Bounds on the spin states of a dimer of face-sharing t₂g ions with six electrons

The cluster has six orbitals and six electrons, with model parameters in eV:
- ions A and B: orbitals a, e and e′ at ε = 0; U = 2, J = 0.3
Each atom has Σ εᵢnᵢ + U Σ nᵢ↑nᵢ↓, plus Kanamori's (U − 5J/2)nᵢnⱼ − 2J Sᵢ·Sⱼ + J(c†ᵢ↑c†ᵢ↓cⱼ↓cⱼ↑ + h.c.) for each pair of its orbitals. The hopping −t Σσ (c†ᵢσ cⱼσ + h.c.) has t = 0.4 for A(a)–B(a); t = −0.1 for A(e)–B(e) and A(e′)–B(e′).

E(S) is this finite model's lowest energy with total spin S, measured from 6.6 eV, the rounded minimum without hopping. Which spin is lowest, and how much of the Hilbert space does a proof need?

Bounds are rounded outwards (lower ones down, upper ones up, after a tiny safety margin that can shift even round values). Differences and percentages come from the printed numbers.

Write n(s) for an atom with n electrons and spin s. The atomic multiplets used below are
- A and B: 0(0) at 0; 1(1/2) at 0; 2(1) at 1.1; 2(0) at 1.7 and 2.6; 3(3/2) at 3.3; 3(1/2) at 4.2 and 4.8; 4(1) at 8.1; 4(0) at 8.7 and 9.6; 5(1/2) at 14; 6(0) at 21

Sort the states of spin S into classes by the multiplet on each atom, merging classes that differ by a symmetry of the bond pattern. If a state's parts have lengths xₖ, then ⟨H⟩ ≥ Σ fₖxₖ² − 2Σ τₖₗxₖxₗ, where fₖ is class k's atomic energy and τₖₗ, for l < k, is the norm of the hopping between two classes. So this comparison matrix's lowest eigenvalue bounds E(S) from below. H also conserves the parity of the electron count in each of {A(a), B(a)}, {A(e), B(e)} and {A(e′), B(e′)}, so each parity sector can have its own matrix, and E(S) is at least the least of their bounds. Numerically a lowest state lies in (even, even, even) for S = 0 and 3. There the matrix has 11 classes for S = 0 and one class for S = 3.

class | A B | f | τ to earlier rows, S = 0 | τ to earlier rows, S = 3 | x² at the bound, S = 0 | true weight
1 | 3(3/2) 3(3/2) | 0 | – | – | 0.911 | 0.929
2 | 3(1/2) 3(1/2) | 1.8 | – | no such state | 0.007 | 0.005
3 | 3(1/2) 3(1/2) | 2.4 | – | no such state | 0.004 | <10⁻⁵
4 | 4(1) 2(1) | 2.6 | 0.693 to 1, 0.512 to 2, 0.520 to 3 | no such state | 0.075 | 0.065
5 | 3(1/2) 3(1/2) | 3 | 0.385 to 4 | no such state | 0.001 | 0.0004
6 | 4(0) 2(0) | 3.8 | 0.818 to 2, 0.500 to 3, 0.296 to 5 | no such state | 0.0009 | 0.00007
7 | 4(0) 2(0) | 8.7 + 2.6 − 6.6 = 4.7 | 0.469 to 3, 0.383 to 5 | no such state | 0.0001 | <10⁻⁵
8 | 4(0) 2(0) | 9.6 + 1.7 − 6.6 = 4.7 | 0.469 to 3, 0.383 to 5 | no such state | 0.0001 | <10⁻⁵
9 | 4(0) 2(0) | 5.6 | 0.566 to 5 | no such state | 0.00002 | <10⁻⁵
10 | 5(1/2) 1(1/2) | 7.4 | 0.545 to 4, 0.418 to 6, 0.271 to 7, 0.271 to 8, 0.200 to 9 | no such state | 0.0005 | 0.0001
11 | 6(0) 0(0) | 14.4 | 0.600 to 10 | no such state | <10⁻⁵ | <10⁻⁵

With their entries unrounded, the matrices' lowest eigenvalues are at least −0.1982 and −0.0001. Next, keep all states below a cut in f. Alone they give an upper bound. Keeping their coupling to the rest, whose own block is replaced by floors from its comparison matrix, gives a lower bound. For S = 0 the cuts keep 1, 74, 155 and 173 of 175 states. The last row is a verified diagonalization, and the others took 0.3 s in all.

method | E(0) | E(1) | E(2) | E(3)
classes by charge alone | ≥ −0.353 | ≥ −0.280 | ≥ −0.227 | ≥ −0.001
classes by multiplet | ≥ −0.199 | ≥ −0.179 | ≥ −0.114 | ≥ −0.001
classes by multiplet and parity | ≥ −0.199 | ≥ −0.172 | ≥ −0.106 | ≥ −0.001
cut at 1 eV | [−0.199, 0.001] | [−0.172, 0.001] | [−0.102, 0.001] | [−0.001, 0.001]
cut at 3 eV | [−0.186, −0.181] | [−0.158, −0.156] | [−0.102, −0.101] | [−0.001, 0.001]
cut at 6 eV | [−0.184, −0.182] | [−0.158, −0.157] | [−0.102, −0.101] | [−0.001, 0.001]
cut at 10 eV | [−0.184, −0.183] | [−0.158, −0.157] | [−0.102, −0.101] | [−0.001, 0.001]
all states | [−0.1835, −0.1834] | [−0.1577, −0.1576] | [−0.1019, −0.1018] | [−0.0001, 0.0001]

For S = 0 the multiplet bound in the sector shown misses the last row's upper end by 0.0148 eV, or 8.1% of |E(0)|, which measures the gain from hopping. Making the true state's couplings between classes all negative changes nothing, so the slack comes from its parts not attaining the norms and floors. The ground state is a singlet, and the triplet is 25.7 to 25.9 meV higher. Given its upper bound, the rows down to classes by multiplet already exclude the other spins shown. Successive intervals from S = 0 are in the ratio 1 : 2.16 : 3.95, where a Heisenberg coupling gives 1 : 2 : 3 and pure double exchange gives equal ones.

With every hopping scaled, the bound by multiplet and parity and a numerical eigenvector give these brackets.

factor | E(0) | E(1) | E(2) | E(3) | width/|E(0)|
0.25 | [−0.01159, −0.01153] | [−0.00968, −0.00963] | [−0.00583, −0.00580] | [−0.00001, 0.00001] | 0.52%
0.5 | [−0.04692, −0.04610] | [−0.03941, −0.03876] | [−0.02396, −0.02369] | [−0.00001, 0.00001] | 1.8%
1.5 | [−0.492, −0.407] | [−0.446, −0.358] | [−0.268, −0.251] | [−0.00001, 0.00001] | 21%
2 | [−0.972, −0.705] | [−0.899, −0.632] | [−0.514, −0.479] | [−0.00001, 0.00001] | 38%